Moment hierarchy for the spin-1/2 Heisenberg model on the bond-decorated triakis triangular lattice, J = (1, 1, 1)

Spins 1/2 sit on the infinite triakis triangular lattice with an extra site on every bond. Its 2D cell has twelve sites (A, B1, B2, C1 to C3, D1 to D6), and C1(0,−1) is C1 shifted by (0,−1) cells. Each cell's 18 bonds form three symmetry classes:
class 1, J₁ = 1: A–C1, A–C1(0,−1), A–C2, A–C2(1,0), A–C3, A–C3(−1,1) (making a connected net)
class 2, J₂ = 1: A–D1, A–D2, A–D3, A–D4, A–D5, A–D6(−1,0) (making six-arm stars)
class 3, J₃ = 1: B1–D1, B1–D2(0,1), B1–D6, B2–D3, B2–D4(0,−1), B2–D5(−1,0) (making three-arm stars)
H = Σ J Sᵢ·Sⱼ counts each bond once, with ħ = 1. Bound the ground-state energy per site, e.

Bounds and proved ranges are rounded outwards (lower ends down, upper ends up), and a tiny safety margin can shift even round values. Gaps and percentages come from the printed numbers.

Let c₁, c₂, c₃ be the means of ⟨S·S⟩ over each class. Then e = 0.5 c₁ + 0.5 c₂ + 0.5 c₃. Squares give a first bound. Their four-spin terms cancel by S×S = iS, and an unbonded pair is given its extreme S·S.
Let S be A's spin, and L₁ the sum over C1, C1(0,−1), C2, C2(1,0), C3, C3(−1,1) and L₂ the sum over D1, D2, D3, D4, D5, D6(−1,0). For U = −7S − 0.5 L₁ − 0.5 L₂ + iS×(L₁ + L₂) and V = 3.5 + S·(L₁ + L₂),
  0 ≤ U†·U + V² = 49 + 26S·L₁ + 26S·L₂ + L₁² + 2L₁·L₂ + L₂².
On average S·L₁ = 6c₁, S·L₂ = 6c₂, L₁² ≤ 12, L₁·L₂ ≤ 9 and L₂² ≤ 12, so 156c₁ + 156c₂ ≥ −91.
Let S be B1's spin, and L₃ the sum over D1, D2(0,1), D6. For U = −2.5 S − 0.5 L₃ + iS×L₃ and V = 1.3 + S·L₃,
  0 ≤ U†·U + V² = 6.3775 + 8.1 S·L₃ + L₃².
On average S·L₃ = 3c₃ and L₃² ≤ 3.75, so 24.3 c₃ ≥ −10.1275.
Multiplying by 0.003205 and 0.02058 and adding gives e ≥ −0.50008 + R, with the remainder R = 0.00002 c₁ + 0.00002 c₂ − 0.0001 c₃ (rounded away from zero). Since c₁ ≥ −3/4, c₂ ≥ −3/4 and c₃ ≤ 1/4, R ≥ −0.00006. So e ≥ −0.5002.

Any state bounds e from above. These repeat a unit along the given cell vectors, perhaps with commuting or disjoint gates on top, so that interval arithmetic can evaluate them on the infinite lattice.
optimized unit | repeated by | e ≤
twelve unentangled spins | (1,0) (0,1) | −0.375 + 10⁻⁶
twelve spins with 18 commuting gates exp(−iθSᶻSᶻ), one a bond, in local axes | (1,0) (0,1) | −0.4750
one 16-site and two 4-site clusters | (1,0) (1,−2) | −0.4553
one 12-site cluster joined by one 4-site and one 3-site gate | (1,0) (0,1) | −0.4713

The matrix ⟨P†Q⟩ over any list of operators is positive semidefinite in every state. A ground state averaged over symmetries keeps its energy, so entries can be equated under translations and 12 point operations, and many vanish or coincide by spin symmetries and time reversal. Optimizing over the remaining entries, or moments, is a semidefinite program, whose dual certificate is verified in interval arithmetic. Lists are centred on A, B1, C1 and D1, with 1 included, and reach is the sum of an operator's sites' distances from the centre, in bonds. For example, with A, C1, D1 as sites 0 to 2, the matrix's real part, summed over components, includes
P \ Q | S₀ | S₁ | S₂ | iS₀×S₁ | iS₀×S₂
S₀ | 3/4 | c₁ | c₂ | −c₁ | −c₂
S₁ | c₁ | 3/4 | ⟨S₁·S₂⟩ | c₁ | 0
S₂ | c₂ | ⟨S₁·S₂⟩ | 3/4 | 0 | c₂
iS₀×S₁ | −c₁ | c₁ | 0 | 3/8 − (1/2)c₁ | (1/2)⟨S₁·S₂⟩
iS₀×S₂ | −c₂ | 0 | c₂ | (1/2)⟨S₁·S₂⟩ | 3/8 − (1/2)c₂

rung | operators added (how many at each centre) | moments | e ≥ | relative gap to −0.4750 | uncertified c₁, c₂, c₃ | seconds
1 | Sᵢ to reach 1 (13+4+3+3) | 15 | −1.1251 | 137% | −0.75, −0.75, −0.75 | <0.1
2 | Sᵢ to reach 4 (115+58+121+85) | 285 | −1.1251 | 137% | −0.75, −0.75, −0.75 | 0.4
3 | Sᵢ·Sⱼ on bonds to reach 3 (24+6+24+15) | 352 | −0.7165 | 51% | −0.45, −0.45, −0.52 | 0.4
4 | Sᵢ×Sⱼ on bonds to reach 3 (24+6+24+15) | 486 | −0.5336 | 12% | −0.33, −0.31, −0.43 | 1
5 | rank-2 SᵢSⱼ on bonds to reach 3 (24+6+24+15) | 486 | −0.5336 | 12% | −0.33, −0.31, −0.43 | 0.9
6 | products of spins two steps apart to reach 2 (234+18+69+42) | 1314 | −0.4870 | 2.5% | −0.29, −0.27, −0.41 | 4
7 | Sᵢ·Sⱼ on bonds to reach 5 (102+39+46+28); three-spin products to reach 3 (312+24+92+56) | 4094 | −0.4849 | 2.1% | −0.29, −0.27, −0.41 | 42
Rank 2 is the symmetric traceless part of the tensor product, and pairs two steps apart get all three products. Three-spin products live on connected triples, as Sᵢ(Sⱼ·Sₖ) and Sᵢ·(Sⱼ×Sₖ). The levels of a three-arm star require 3c₃ ≥ −1.25, but rungs 1, 2, 3, 4 and 5 have −2.25, −2.25, −1.56, −1.29 and −1.29. Rung 6 has −1.23.

Starting from rung 6's −0.4870, each group of operators is either dropped or extended by one shell, and the extensions' gains were used to choose rung 7:
operators | e ≥ if dropped | next reach (how many) | moments | e ≥ if extended
Sᵢ | −0.4937 | 5 (229+145+157+115) | 1484 | −0.4870
Sᵢ·Sⱼ on bonds | −0.4872 | 5 (102+39+46+28) | 1954 | −0.4870
Sᵢ×Sⱼ on bonds | −0.4910 | 5 (102+39+46+28) | 2585 | −0.4870
rank-2 SᵢSⱼ on bonds | −0.4870 | not run | – | –
products of spins two steps apart | −0.5336 | not run | – | –
three-spin products | absent | 2 (264+12+4+4) | 2805 | −0.4864
Dropping products of spins two steps apart costs most, 0.0466 or 388% of that rung's gap. Of the extensions that were run, that of three-spin products gains most, 0.0006 or 5.0% of that rung's gap. Adding Sᵢ·Sⱼ on bonds gained 0.4086 at first, but only 0.0002 of that is lost by dropping them now.

Rung 7 raises the −0.5002 worked out above to −0.4849, with a separate certificate that isn't printed. So −0.4849 ≤ e ≤ −0.4750, which is 0.1000 to 0.1099 below the unentangled state's −0.375. Quantum Monte Carlo on 768 sites at temperature 1/40 gives an uncertified −0.4811 ± 0.0001, 38% of the way from the lower bound to the upper. Minimizing and maximizing a mean under rung 6 and e ≤ −0.4750 bounds it too.
symmetry-averaged mean | rung 7, uncertified | best trial state | proved range
c₁ | −0.290 | −0.291 | −0.322 to −0.231
c₂ | −0.269 | −0.261 | −0.310 to −0.212
c₃ | −0.410 | −0.398 | −0.417 to −0.376
S·S on A–B1 (2 steps) | 0.163 | not run | 0.070 to 0.213
S·S on A–A(1,0) (2 steps) | 0.196 | not run | 0.090 to 0.244
S·S on A–D6 (3 steps) | −0.202 | not run | −0.257 to −0.103
S·S on A–C1(−1,0) (3 steps) | −0.218 | not run | not run
S·S on A–B1(1,−1) (4 steps) | 0.139 | not run | not run

At other values of J₂, rung 6 and a state with commuting gates, its repeating unit and angles chosen afresh for each row, give these bounds, beside the rung's uncertified means:
J₂ | e ≥ | e ≤ | relative gap | c₁ | c₂ | c₃ | S·S on A–B1
0.25 | −0.3954 | −0.3869 | 2.2% | −0.32 | −0.21 | −0.42 | 0.12
0.5 | −0.4231 | −0.4136 | 2.3% | −0.31 | −0.24 | −0.42 | 0.13
0.75 | −0.4540 | −0.4432 | 2.4% | −0.30 | −0.26 | −0.41 | 0.15
1.25 | −0.5216 | −0.5084 | 2.6% | −0.28 | −0.28 | −0.41 | 0.16
1.5 | −0.5573 | −0.5431 | 2.6% | −0.27 | −0.29 | −0.41 | 0.16
2 | −0.6311 | −0.6152 | 2.6% | −0.26 | −0.30 | −0.41 | 0.17